Ising model on the lattice of A15 chains: how to share the energy among clusters

The infinite lattice of A15 chains has sites (0,2,−1), (2,−1,0), (2,1,0), (0,2,1), (−1,0,2), (1,0,2), repeated with periods (4,0,0), (0,4,0) and (0,0,4), with metric R² = x² + y² + z². Each site has a spin σ = ±1, and H = Σ J σᵢσⱼ − Σ h σᵢ, counting each pair once, with couplings labelled by symmetry class.

class | R² | example | pairs per site
1 | 4 | (2,−1,0) to (2,1,0) | 1
2 | 6 | (2,1,0) to (0,2,1) | 4
3 | 14 | (−2,1,0) to (1,0,2) | 8

Bound the ground-state energy per site, E₀, for (J₁, J₂, J₃, h) = (12, −4, 9, 18), (5, 2, −1, 17) and (3, 2, 1, 12).

Lower bounds given as decimals are rounded down. Gaps come from the printed bounds.

With spatial averages M = ⟨σ⟩ and C = ⟨σᵢσⱼ⟩, the energy per site is E = J₁C₁ + 4J₂C₂ + 8J₃C₃ − hM. If a cluster's energy ε averages to E over its symmetry images, then E₀ ≥ min ε. Equal shares divide each coefficient by the number of such terms in the cluster. Optimized shares, from a linear program, move weight between terms that are congruent under the lattice's symmetries. Consistent marginals also allow differences of congruent products that are not in H, which average to zero too. Every bound is checked exactly on all states. The clusters need not be nested, and a site's letter also stands for its value.

sites | cluster | terms in M, C₁, C₂, C₃ | states up to symmetry
4 | a (2,−1,0), b (2,1,0), c (−1,0,2), d (1,0,2) | 4, 2, 2, 2 | 12
6 | a (0,2,−1), b (2,−1,0), c (2,1,0), d (0,2,1), e (−1,0,2), f (1,0,2) | 6, 3, 6, 6 | 24
8 | a (2,−1,0), b (2,1,0), c (0,−2,1), d (4,−2,1), e (0,2,1), f (4,2,1), g (1,0,2), k (3,0,2) | 8, 2, 12, 8 | 51
12 | a (−1,0,−2), b (1,0,−2), c (0,−2,−1), d (0,2,−1), e (−2,−1,0), f (2,−1,0), g (−2,1,0), k (2,1,0), l (0,−2,1), m (0,2,1), o (−1,0,2), p (1,0,2) | 12, 6, 24, 24 | 220
13 | a (1,0,−2), b (3,0,−2), c (0,2,−1), d (4,2,−1), e (2,−3,0), f (2,−1,0), g (2,1,0), k (2,3,0), l (2,5,0), m (0,2,1), o (4,2,1), p (1,0,2), r (3,0,2) | 13, 8, 20, 24 | 1256

The 6-site cluster can be checked by hand. The table below lists its states up to symmetry, with their sums of the terms in M, C₁, C₂, C₃, and their energies.
For (12, −4, 9, 18), equal shares for (M, C₁, C₂, C₃) are (−3, 4, −8/3, 12), which gives ε₁ ≥ −44. Adding (3/2)(c + d + f) − (3/2)(a + b + e) − (16/3)(af + bd + ce) + (16/3)(ab + ae + be) − (3/2)(adf + bcd + cef) + (3/2)(abc + ade + bef), which averages to 0, gives ε₁′ ≥ −100/3.
For (5, 2, −1, 17), equal shares are (−17/6, 5/3, 4/3, −4/3), which gives ε₂ ≥ −15. Adding −(26/21)(c + d + f) + (26/21)(a + b + e) + (1/42)(af + bd + ce) − (1/42)(ab + ae + be), which averages to 0, gives ε₂′ ≥ −88/7.
For (3, 2, 1, 12), equal shares are (−2, 1, 4/3, 4/3), which gives ε₃ ≥ −19/3.

abcdef | sums of its terms | 3ε₁ | 3ε₁′ | 6ε₂ | 21ε₂′ | 3ε₃
++++++ | 6, 3, 6, 6 | 150 | 150 | −72 | −252 | 21
+++++− | 4, 1, 0, 4 | 120 | 152 | −90 | −264 | −5
++++−+ | 4, 1, 4, 0 | −56 | −88 | −26 | −142 | −5
++++−− | 2, 3, −2, −2 | −38 | −38 | −4 | −14 | −19
+++−+− | 2, −1, −2, 2 | 58 | 104 | −76 | −164 | −15
+++−−+ | 2, −1, 2, −2 | −118 | −100 | −12 | −42 | −15
+++−−− | 0, 1, 0, −4 | −132 | −100 | 42 | 198 | −13
++−+−+ | 2, −1, −2, 2 | 58 | −24 | −76 | −264 | −15
++−+−− | 0, 1, −4, 0 | 44 | 12 | −22 | −24 | −13
++−−+− | 0, −3, 0, 0 | −36 | 6 | −30 | 48 | −9
++−−−+ | 0, −3, 0, 0 | −36 | −86 | −30 | −52 | −9
++−−−− | −2, −1, 2, −2 | −82 | −100 | 56 | 300 | 9
+−++−+ | 2, −1, 2, −2 | −118 | −100 | −12 | −146 | −15
+−++−− | 0, 1, 0, −4 | −132 | −100 | 42 | 94 | −13
+−+−−+ | 0, −3, 0, 0 | −36 | −50 | −30 | −156 | −9
+−+−−− | −2, −1, 2, −2 | −82 | −100 | 56 | 196 | 9
+−−+−+ | 0, 1, −4, 0 | 44 | 12 | −22 | −128 | −13
+−−+−− | −2, 3, −2, −2 | −2 | −2 | 64 | 224 | 5
+−−−−+ | −2, −1, −2, 2 | 94 | 48 | −8 | −26 | 9
+−−−−− | −4, 1, 4, 0 | 16 | −16 | 110 | 438 | 43
−−++−+ | 0, −3, 0, 0 | −36 | 114 | −30 | −264 | −9
−−++−− | −2, −1, −2, 2 | 94 | 176 | −8 | −134 | 9
−−+−−− | −4, 1, 0, 4 | 192 | 224 | 46 | 108 | 43
−−−−−− | −6, 3, 6, 6 | 258 | 258 | 132 | 462 | 93

For (12, −4, 9, 18), take σ = −1 only at (3,0,−2), (0,2,−1), (2,1,0), (2,3,0), (0,2,1), (3,0,2), with periods (4,0,0), (0,4,4), (0,4,−4) (12-site cell). Its moments (M, C₁, C₂, C₃) are (0, −1/3, 1/3, −1/3), so E₀ ≤ −100/3. The table gives a lowest state of each cluster under equal shares, and its lower bounds. Gaps, in brackets, are relative to the ordering energy (a uniformly random configuration’s energy minus this one’s), 100/3. An entry “same” repeats the bound to its left.

sites | lowest state | equal | optimized | marginals
4 | ++−+ | −97 (191%) | −238/5 (43%) | same
6 | +++−−− | −44 (32%) | −109/3 (9.0%) | −100/3
8 | +−+++−+− | −347/6 (74%) | −286/5 (72%) | same
12 | ++++++−−−−−− | −100/3 | same | same
13 | ++−−−++−+−−++ | −4783/65 (121%) | −238/5 (43%) | same

So E₀ = −100/3. On 4 sites equal shares pick ++−+, which, averaged over the cluster's symmetries, gives ⟨ab⟩ = 1 but ⟨cd⟩ = −1, although these are congruent. On 6 sites optimized shares still allow +++−−+ (1/2), ++−−−− (1/4) and +−++−+ (1/4), which give ⟨abc⟩ = 1/6 but ⟨adf⟩ = −1/2.

For (5, 2, −1, 17), take σ = −1 only at (−1,0,−2), (2,−1,0), (0,2,1), (5,0,2), (0,−2,3), (2,1,4), with periods (4,4,4), (4,−4,4), (−4,4,4) (24-site cell). Its moments are (1/2, 0, 0, 1/2), so E₀ ≤ −25/2. Gaps, in brackets, are relative to the ordering energy, 25/2. Consistent marginals gain nothing over optimized shares on these clusters.

sites | lowest state | equal | optimized
4 | +++− | −49/2 (96%) | −38/3 (1.3%)
6 | +++++− | −15 (20%) | −88/7 (0.57%)
8 | +−+−++−+ | −191/12 (27%) | −25/2
12 | +++−+−++++−+ | −25/2 | same
13 | ++++++−++++++ | −2377/130 (46%) | −25/2

So E₀ = −25/2. On 4 sites equal shares pick +++−, which gives ⟨c⟩ = 1 but ⟨d⟩ = −1.

For (3, 2, 1, 12), take σ = −1 only where x ≡ 1 mod 2 (6-site cell). Its moments are (1/3, 1, −1/3, −1/3), so E₀ ≤ −19/3. Gaps, in brackets, are relative to the ordering energy, 19/3. Consistent marginals gain nothing over optimized shares on these clusters.

sites | lowest state | equal | optimized
4 | ++−− | −13 (105%) | same
6 | ++++−− | −19/3 | same
8 | +−++++−− | −29/3 (53%) | −37/5 (17%)
12 | ++++−−−−++++ | −19/3 | same
13 | ++−−−++++−−++ | −7.453 (18%) | −19/3

So E₀ = −19/3. On 8 sites equal shares pick +−++++−−, which gives ⟨c⟩ = 1 but ⟨a⟩ = −1/2.

The linear programs for the two largest clusters took 0.08 s on 12 sites and 0.6 s on 13 sites.